From DG towards DQG, one inequality at a time: hydroxyacetylene (HCCOH), (4e, 4o)

The model geometry is planar Cs, with these bond lengths in Å: C1–C2 1.21; C2–O 1.30; C1–H1 1.07; O–H2 0.98. Angles: C2–C1–H1 180°, C1–C2–O 180°, H2–O–C2 112°. H is the Coulomb Hamiltonian of 4 electrons in the 4 natural orbitals of a ¹A′ CASSCF/cc-pVDZ solution, with 9 inner orbitals (8 a′, 1 a″) kept full. This finite model is defined by its integrals in double precision, and its lower bounds say nothing about the continuum.

Orbitals (Cs labels; main atomic weights):
1 (a″): π(C1–C2); C1 2p 56%, C2 2p 42%
2 (a′): in-plane π(C1–C2); C1 2p 52%, C2 2p 47%
3 (a′): in-plane π*(C1–C2); C 2p 96%
4 (a″): π*(C1–C2); C2 2p 50%, C1 2p 44%

The determinant Φ with occupations |2200⟩ lies at −151.6772 hartree. E is H's lowest singlet eigenvalue, in millihartree (mEh) from there, and −E will be called the correlation energy. Starting from the DG lower bound, how much does each short violated inequality of type Q buy?

Energy bounds are rounded outwards (lower ones down, upper ones up). The gaps and percentages that follow come from the printed numbers.

⟨H⟩ is linear in the one- and two-electron density matrices (the moments), so its minimum under conditions that every state obeys is a lower bound, here certified in interval arithmetic. The minimizing moments are called the optimum. With annihilators a, occupations n = a†a and their total N, ⟨B†B⟩ ≥ 0 for any linear combination B of monomials aa (D), a†a† (Q) or a†a (G). The moments are spin-invariant, and obey the sum rules ⟨X(N − 4)⟩ = ⟨XS_z⟩ = 0 for X = 1 or a†a.

Full CI (12 ¹A′ functions) gives a state Ψ with the leading weights |2200⟩ 0.945, |1111⟩ 0.021, |2020⟩ 0.017, |0202⟩ 0.015, |0022⟩ 0.0013, |0220⟩ 0.00032 and occupations 1.945, 1.942, 0.058, 0.055. Ψ proves E ≤ −67.575 and is numerically exact, so a lower bound's gap to that is its own slack. DG gives E ≥ −70.570, a gap of 4.4% of the correlation energy, and DQG gives E ≥ −69.606 (3.0%, in 0.03 s). Each step below finds a few monomials that expose a violation in the last optimum, imposes the condition on all their combinations (a small block of its matrix), and minimizes again. Progress is given as a share of the way from DG to DQG. Moments are uncertified, and those of the DG optimum include the occupations 1.940, 1.938, 0.062, 0.060.

Step 1. The optimum violates Q on orbitals 1 [π(C1–C2)] and 4 [π*(C1–C2)]. Take B₁ = a†₄↑a†₄↓ and B₂ = a†₁↑a†₁↓.
rounded mean of | Ψ | DG
B₁†B₁ = (1−n₄↑)(1−n₄↓) = 1 − n₄↑ − n₄↓ + n₄↑n₄↓ | 0.9621 | 0.9614
B₂†B₂ = (1−n₁↑)(1−n₁↓) = 1 − n₁↑ − n₁↓ + n₁↑n₁↓ | 0.0168 | 0.0170
B₁†B₂ = a₄↓a₄↑a†₁↑a†₁↓ = a†₁↑a†₁↓a₄↓a₄↑ | −0.1244 | −0.1369
In the last column the cross term's size exceeds the Cauchy–Schwarz limit √(0.9614×0.0170) = 0.1278. For B = B₁ + 6B₂, ⟨B†B⟩ = 0.9614 + 36×0.0170 − 12×0.1369 = −0.0694, against 0.0741 in Ψ. Then E ≥ −70.447, up by 0.123, and 13% of the way.

Step 2. The optimum violates Q on orbitals 1 [π(C1–C2)], 2 [in-plane π(C1–C2)] and 3 [in-plane π*(C1–C2)]. Take B₁ = a†₃↑a†₃↓, B₂ = a†₂↑a†₂↓ and B₃ = a†₁↑a†₁↓.
rounded mean of | Ψ | after step 1
B₁†B₁ = (1−n₃↑)(1−n₃↓) = 1 − n₃↑ − n₃↓ + n₃↑n₃↓ | 0.9606 | 0.9608
B₂†B₂ = (1−n₂↑)(1−n₂↓) = 1 − n₂↑ − n₂↓ + n₂↑n₂↓ | 0.0182 | 0.0199
B₃†B₃ = (1−n₁↑)(1−n₁↓) = 1 − n₁↑ − n₁↓ + n₁↑n₁↓ | 0.0168 | 0.0197
B₁†B₂ = a₃↓a₃↑a†₂↑a†₂↓ = a†₂↑a†₂↓a₃↓a₃↑ | −0.1296 | −0.1402
B₁†B₃ = a₃↓a₃↑a†₁↑a†₁↓ = a†₁↑a†₁↓a₃↓a₃↑ | −0.0179 | −0.0385
B₂†B₃ = a₂↓a₂↑a†₁↑a†₁↓ = a†₁↑a†₁↓a₂↓a₂↑ | 0.0043 | −0.0033
For B = B₁ + 5B₂ + 2B₃, the last column gives ⟨B†B⟩ = 0.9608 + 25×0.0199 + 4×0.0197 − 10×0.1402 − 4×0.0385 − 20×0.0033 = −0.0849, against 0.2012 in Ψ. Then E ≥ −70.210, up by 0.237, and 37% of the way.

Step 3. The optimum violates Q on orbitals 1 [π(C1–C2)], 3 [in-plane π*(C1–C2)] and 4 [π*(C1–C2)]. Take B₁ = a†₄↑a†₄↓, B₂ = a†₃↑a†₃↓ and B₃ = a†₁↑a†₁↓.
rounded mean of | Ψ | after step 2
B₁†B₁ = (1−n₄↑)(1−n₄↓) = 1 − n₄↑ − n₄↓ + n₄↑n₄↓ | 0.9621 | 0.9609
B₂†B₂ = (1−n₃↑)(1−n₃↓) = 1 − n₃↑ − n₃↓ + n₃↑n₃↓ | 0.9606 | 0.9594
B₃†B₃ = (1−n₁↑)(1−n₁↓) = 1 − n₁↑ − n₁↓ + n₁↑n₁↓ | 0.0168 | 0.0189
B₁†B₂ = a₄↓a₄↑a†₃↑a†₃↓ = a†₃↑a†₃↓a₄↓a₄↑ | 0.0043 | 0.0105
B₁†B₃ = a₄↓a₄↑a†₁↑a†₁↓ = a†₁↑a†₁↓a₄↓a₄↑ | −0.1244 | −0.1348
B₂†B₃ = a₃↓a₃↑a†₁↑a†₁↓ = a†₁↑a†₁↓a₃↓a₃↑ | −0.0179 | −0.0356
For B = 3B₁ + B₂ + 20B₃, the last column gives ⟨B†B⟩ = 9×0.9609 + 0.9594 + 400×0.0189 + 6×0.0105 − 120×0.1348 − 40×0.0356 = −0.3695, against 0.7213 in Ψ. Then E ≥ −70.191, up by 0.019, and 39% of the way.

Step 4. The optimum violates Q on orbitals 1 [π(C1–C2)], 2 [in-plane π(C1–C2)] and 4 [π*(C1–C2)]. Take B₁ = a†₄↑a†₄↓, B₂ = a†₂↑a†₂↓ and B₃ = a†₁↑a†₁↓.
rounded mean of | Ψ | after step 3
B₁†B₁ = (1−n₄↑)(1−n₄↓) = 1 − n₄↑ − n₄↓ + n₄↑n₄↓ | 0.9621 | 0.9607
B₂†B₂ = (1−n₂↑)(1−n₂↓) = 1 − n₂↑ − n₂↓ + n₂↑n₂↓ | 0.0182 | 0.0215
B₃†B₃ = (1−n₁↑)(1−n₁↓) = 1 − n₁↑ − n₁↓ + n₁↑n₁↓ | 0.0168 | 0.0200
B₁†B₂ = a₄↓a₄↑a†₂↑a†₂↓ = a†₂↑a†₂↓a₄↓a₄↑ | −0.0168 | −0.0359
B₁†B₃ = a₄↓a₄↑a†₁↑a†₁↓ = a†₁↑a†₁↓a₄↓a₄↑ | −0.1244 | −0.1350
B₂†B₃ = a₂↓a₂↑a†₁↑a†₁↓ = a†₁↑a†₁↓a₂↓a₂↑ | 0.0043 | −0.0006
For B = B₁ + 2B₂ + 7B₃, the last column gives ⟨B†B⟩ = 0.9607 + 4×0.0215 + 49×0.0200 − 4×0.0359 − 14×0.1350 − 28×0.0006 = −0.0237, against 0.1697 in Ψ. Then E ≥ −70.180, up by 0.011, and 40% of the way.

At step 4, withdrawing the block of step 1, 2, 3 or 4 would cost under 0.001, 0.032, 0.001 or 0.011 mEh. After step 4 the search finds nothing more to add. After step 4, the whole matrix still has an eigenvalue of −0.0094 in Q.